Ground state of a quantum graph with one independent loop and two Dirichlet ends

The wires are AB, DF, DO of length 1; AC, AE, BD, BE, EO of length 2. On each, the Hamiltonian is −d²/dx². At an end marked O, ψ = 0. At the vertices A to F, ψ is continuous and its outgoing slopes add up to zero. Bound the lowest level λ₁.

Bounds are rounded outwards (lower ones down, upper ones up), and the tabulated energies are rounded up. Gaps come from the printed bounds.

The total length is 13, and cutting AC or DF would isolate a part from O, so rearrangement onto an interval with one free end gives λ₁ ≥ π²/676 ≥ 0.0146.

The torsion function w solves −w″ = 1. Its vertex values, named after the vertices, obey Σ(own − neighbour's)/ℓ = Σℓ/2, summed over a vertex's wires, of lengths ℓ:

4A − 2B − C − E = 5
−2A + 4B − D − E = 5
−A + C = 2
−B + 5D − 2F = 4
−A − B + 3E = 6
−2D + 2F = 1

So (A, B, C, D, E, F) = (904, 794, 1028, 368, 690, 399)/62.

wire | ℓ | w, with x from the first end | maximum | ∫w | ∫w²
AB | 1 | 452/31 − 79x/62 − x²/2 | 452/31 at A | 13.777 | 190.1
AC | 2 | 452/31 + 2x − x²/2 | 514/31 at C | 31.828 | 507.2
AE | 2 | 452/31 − 45x/62 − x²/2 | 452/31 at A | 26.376 | 349.9
BD | 2 | 397/31 − 151x/62 − x²/2 | 397/31 at B | 19.409 | 196.3
BE | 2 | 397/31 + 5x/31 − x²/2 | 12.82 at x = 5/31 | 24.602 | 303.1
DF | 1 | 184/31 + x − x²/2 | 6.435 at F | 6.269 | 39.3
DO | 1 | 184/31 − 337x/62 − x²/2 | 184/31 at D | 3.051 | 12.2
EO | 2 | 345/31 − 283x/62 − x²/2 | 345/31 at E | 11.796 | 90.3

For a positive function, the least value of −w″/w is a lower bound (Barta), so λ₁ ≥ 1/max w ≥ 0.06031. As a trial state, w gives λ₁ ≤ ∫w/∫w² ≈ 137.11/1688.4, at most 0.08121.

A bound on λ₂ comes from the trace of the Green function. Between vertices it is the inverse R of the conductance matrix, and 31R has the lower triangle

A: 60
B: 42 48
C: 60 42 122
D: 14 16 14 26
E: 34 30 34 10 42
F: 14 16 14 26 10 57

Setting ψ = 0 at all vertices lowers no level, and reduces Σ1/λₙ by T = Σℓ(Rᵤᵤ + Rᵤᵥ + Rᵥᵥ)/3 = (150 + 484 + 272 + 180 + 240 + 109 + 26 + 84)/93 = 515/31. It leaves the lowest levels π²/4 and π²/4. So 1/λ₁ ≤ T + 4/π², or λ₁ ≥ 0.05876, and 1/λ₂ ≤ T + 8/π² − 1/0.08121, or λ₂ ≥ 0.195.

The energy of w is 137.11/1688.4 ≈ 0.08121, and its variance is 13/1688.4 − 0.08121² ≈ 0.001105. Temple's bound is 0.08121 − 0.001105/(0.195 − 0.08121), so λ₁ ≥ 0.07149, above Barta's 0.06031. Each further step solves −v″ = w and replaces w by v. The table gives its energy and variance, and Temple's bound both with λ₂ ≥ 0.195 and with λ₂ ≥ 0.477, which an exact count of levels proves.

step | upper | variance | lower, with 0.195 | with 0.477 | smaller gap/upper | time so far
1 | 0.08121 | 0.001105 | 0.07149 | 0.07841 | 3.4% | <1 ms
2 | 0.079952 | 1.26×10⁻⁵ | 0.079842 | 0.079920 | 0.040% | 1 ms
3 | 0.07992254 | 3.3×10⁻⁷ | 0.07991967 | 0.07992170 | 0.0011% | 2 ms
4 | 0.0799217386 | 9.1×10⁻⁹ | 0.079921659 | 0.079921715 | 3.0×10⁻⁵% | 3 ms